Consistent marginals for the spin-(1, ½) Ising bond-alternating chain with a field along z and off-diagonal exchange

Each cell n ∈ ℤ has spins aₙ and bₙ of lengths 1 and ½ (ħ = 1), and

H = Σₙ [aˣₙbˣₙ − 0.75 bˣₙaˣₙ₊₁ − aᶻₙ − bᶻₙ + 0.5 (aᶻₙbˣₙ + aˣₙbᶻₙ)].

Bound the ground-state energy per cell, e, by requiring a cluster's density matrix to look translation invariant.

Gaps and percentages come from the printed, rounded numbers, unless stated otherwise.

On the consecutive sites a₁, b₁, a₂, sharing each term equally among its copies gives

K = aˣ₁bˣ₁ − (3/4) bˣ₁aˣ₂ − (1/2) (aᶻ₁ + aᶻ₂) − bᶻ₁ + (1/2) (aᶻ₁bˣ₁ + aˣ₁bᶻ₁),

whose translates add up to H. The lowest of the 18 levels of K is −1.73294. So e ≥ −1.7330 (bounds are verified and rounded outwards). Averaged over translations, the true state has the same reduced density matrix (marginal) on a₁ and a₂, and minimizing ⟨K⟩ under that condition raises the bound to −1.7224. To see what matters, each row below requires one more operator to have the same mean on all its copies in the cluster. Each was picked for its gain and simplicity, from up to 13 tried at that step. Any last rows that gained almost nothing are left out.

operator | copies' means in the previous optimal density matrix | e ≥ | part of the full gain so far | lost if only this row is dropped (from unrounded values)
aᶻₙ | 0.892, 0.931 | −1.7317 | 12% | 20%
aˣₙ | −0.06, −0.29 | −1.7249 | 76% | 81%
(aˣₙ)² | 0.602, 0.636 | −1.7231 | 93% | 12%
(aᶻₙ)² | 0.926, 0.923 | −1.7228 | 96% | 2%

The multipliers of these conditions add terms that cancel between translates. Rounded, they give the certificate

K′ = aˣ₁bˣ₁ − 0.75 bˣ₁aˣ₂ − aᶻ₁ − bᶻ₁ + 0.5 (aᶻ₁bˣ₁ + aˣ₁bᶻ₁) + 0.07 aˣ₁ − 0.07 aˣ₂ − 0.12 (aˣ₁)² + 0.12 (aˣ₂)² + 0.09 (aᶻ₁)² − 0.09 (aᶻ₂)².

The lowest of the 18 levels of K′ is −1.7231. So e ≥ −1.7231. The last row's −1.7228 uses the multipliers before rounding, and the full −1.7224 uses all the conditions, in separate certificates.

Matrix-product states of bond dimension χ give e ≤ −1.6913 (χ = 2) and −1.6915 (χ = 4 to 32). The best product state found has −1.5921, so the correlation energy is about 0.0994. The table's three lower bounds impose no condition, equal means for the terms of H, and equal marginals. The gap from the third to −1.6915 is given relative to the correlation energy.

best cluster tried of each length | states | no condition | terms of H | marginals | gap | time
a₁b₁a₂ | 18 | −1.7330 | −1.7317 | −1.7224 | 31% | 0.03 s
a₁…b₂ | 36 | −1.749 | −1.707 | −1.702 | 11% | 0.04 s
a₁…a₃ | 108 | −1.724 | −1.704 | −1.6951 | 3.6% | 0.2 s
a₁…b₃ | 216 | −1.715 | −1.6946 | −1.6935 | 2.0% | 1 s

Hence −1.6935 ≤ e ≤ −1.6915. The lower bound comes from the marginals on a₁…b₃, by a separate certificate that is not printed. On a₁…b₃, operators outside H close 35% of the gap left at −1.6946.

uncertified mean | optimum on 3 spins | on 6 | trial state
aˣₙbˣₙ | −0.135 | −0.121 | −0.116
bˣₙaˣₙ₊₁ | 0.189 | 0.133 | 0.126
aᶻₙ | 0.913 | 0.910 | 0.915
bᶻₙ | 0.382 | 0.406 | 0.409
aᶻₙbˣₙ + aˣₙbᶻₙ | −0.301 | −0.314 | −0.316
aˣₙ | −0.168 | −0.171 | −0.172
(aˣₙ)² | 0.608 | 0.599 | 0.595
(aᶻₙ)² | 0.925 | 0.921 | 0.925

The optimum has entropy under 0.01 bits on a₁b₁a₂ but 0.34 on a₁, a drop that no translation-invariant state can have. On a₁…b₃ the drop is 0.28 bits.

With coefficient g on O = aᶻₙbˣₙ + aˣₙbᶻₙ, equal marginals within a₁…a₃ and freshly optimized trial states with χ ≤ 16 give:

g | e ≥ | e ≤ | product state | gap | ⟨O⟩ at the optimum | in the trial state
0.25 | −1.6340 | −1.6296 | −1.5465 | 5.3% | −0.171 | −0.173
0.5 | −1.6951 | −1.6915 | −1.5921 | 3.6% | −0.312 | −0.316
0.75 | −1.7869 | −1.7841 | −1.6607 | 2.3% | −0.416 | −0.419
1 | −1.9003 | −1.8982 | −1.7458 | 1.4% | −0.487 | −0.489
1.5 | −2.1674 | −2.1661 | −1.9468 | 0.59% | −0.572 | −0.573